19 particles with the logarithmic repulsion −ln r in a periodic 2D cell

19 identical classical particles lie in a periodic cell of area 19, which is a 60° rhombus. They and their images interact by v(r) = −ln r, in a uniform neutralizing background. Enclose e₀, the least value of the energy per particle e.

Bounds, including the one on the difference from the infinite crystal, are rounded outwards (lower ones down, upper ones up). Gaps come from the printed bounds.

The edges are 4.684, 4.684, and the wave exp(2πik·x) with indices (n₁ n₂) has k² = q/16.454, where q = n₁² + n₂² − n₁n₂. Take Ewald's split v = s + w with s = ½E₁(πr²), and let a hat denote the Fourier transform. Then e = b + ½ Σ s(r) + ½ Σ m ŵ(k). The first sum is over a particle's partners and images, averaged over particles, and the second over k ≠ 0, with m = |Σ exp(2πik·x)|²/361. The constant is b = [−ŝ(0) − w(0)]/2 = −0.6804863877. Both sums are nonnegative, so e₀ ≥ −0.6805.

A Bravais lattice fits if its reciprocal basis has integer indices with determinant ±19. The best found are:
basis | q | first three r (partners) | ½ Σ s | ½ Σ m ŵ | e, at most
(3 5) (2 −3) | 19, 19 | 1.075 (6), 1.861 (6), 2.149 (6) | 0.0089343196 | 0.0109933539 | −0.660558714
(1 4) (5 1) | 13, 21 | 0.889 (2), 1.13 (2), 1.373 (2) | 0.01488 | 0.01939 | −0.6462
(1 3) (7 2) | 7, 39 | 0.652 (2), 1.304 (2), 1.54 (2) | 0.064 | 0.099 | −0.517
(1 2) (10 1) | 3, 91 | 0.427 (2), 0.854 (2), 1.281 (2) | 0.257 | 0.515 | 0.092
None of 304 numerical descents beats the first.

Following Delsarte and Yudin, move a function g(x) = Σ g_k cos(2πk·x)/19 from the first sum to the second. Both stay nonnegative if g lies below s summed over images and g_k ≥ −ŵ(k), and the bound rises by [g₀ − g(0)]/2. Linear programs find g, and Taylor bounds on boxes prove the inequality. Gaps are relative to the 0.0199 between b and the upper bound. Unused waves have g_k = 0, so their ½ Σ m ŵ is dropped, which is listed for the best trial on the same scale. The relaxed (dual) optimum can give an unused wave an impossible m ≤ −0.002, and the first with k² < 5.5 is named.
q up to | waves | lower bound | gap | dropped | violated | seconds
4 | 18 | −0.6776 | 86% | 55% | m(3 2) = −0.26 | 0.2
9 | 36 | −0.6726 | 61% | 55% | m(4 2) = −0.10 | 0.2
16 | 60 | −0.6717 | 56% | 55% | m(5 5) = −0.21 | 0.2
36 | 126 | −0.66056146 | 0.014% | under 0.1% | – | 0.4 (second of two passes)
52 | 198 | −0.66056141 | 0.014% | under 0.1% | – | 0.5
81 | 300 | −0.660558773 | 0.00030% | under 0.1% | – | 0.2 (second of two passes)
So −0.660558773 ≤ e₀ ≤ −0.660558714. The smallest gaps also reflect the solver's tolerance, which tightens from row to row.

Some waves of the best certificate, with m averaged over those related by symmetry (uncertified; 0 means zero within the solvers' tolerance):
indices | number | q | k | ŵ | ŵ + g_k | m, relaxed | m, trial
(1 1) | 6 | 1 | 0.247 | 2.16 | 2.16 | 0 | 0
(2 1) | 6 | 3 | 0.427 | 0.492 | 0.477 | 0 | 0
(2 2) | 6 | 4 | 0.493 | 0.305 | 0.288 | 0 | 0
(3 2) | 12 | 7 | 0.652 | 0.0983 | 0.0794 | 0 | 0
(3 3) | 6 | 9 | 0.740 | 0.0522 | 0.0349 | 0 | 0
(4 2) | 6 | 12 | 0.854 | 0.0221 | 0.00866 | 0 | 0
(4 3) | 12 | 13 | 0.889 | 0.0168 | 0.00468 | 0 | 0
(4 4) | 6 | 16 | 0.986 | 0.00771 | 2.0×10⁻⁶ | 0 | 0
(5 3) | 12 | 19 | 1.075 | 0.00366 | 0 | 0.50 | 0.50
(5 4) | 12 | 21 | 1.130 | 0.00226 | 9.7×10⁻⁷ | 0 | 0
(5 5) | 6 | 25 | 1.233 | 0.000886 | 0.00090 | 0 | 0
(6 3) | 6 | 27 | 1.281 | 0.000560 | 0.00029 | 0 | 0
(6 4) | 12 | 28 | 1.304 | 0.000446 | 0.00094 | 0 | 0

The infinite triangular crystal has e = −0.660558714. The trial matches that, and nothing in this cell is more than 5.9×10⁻⁸ lower.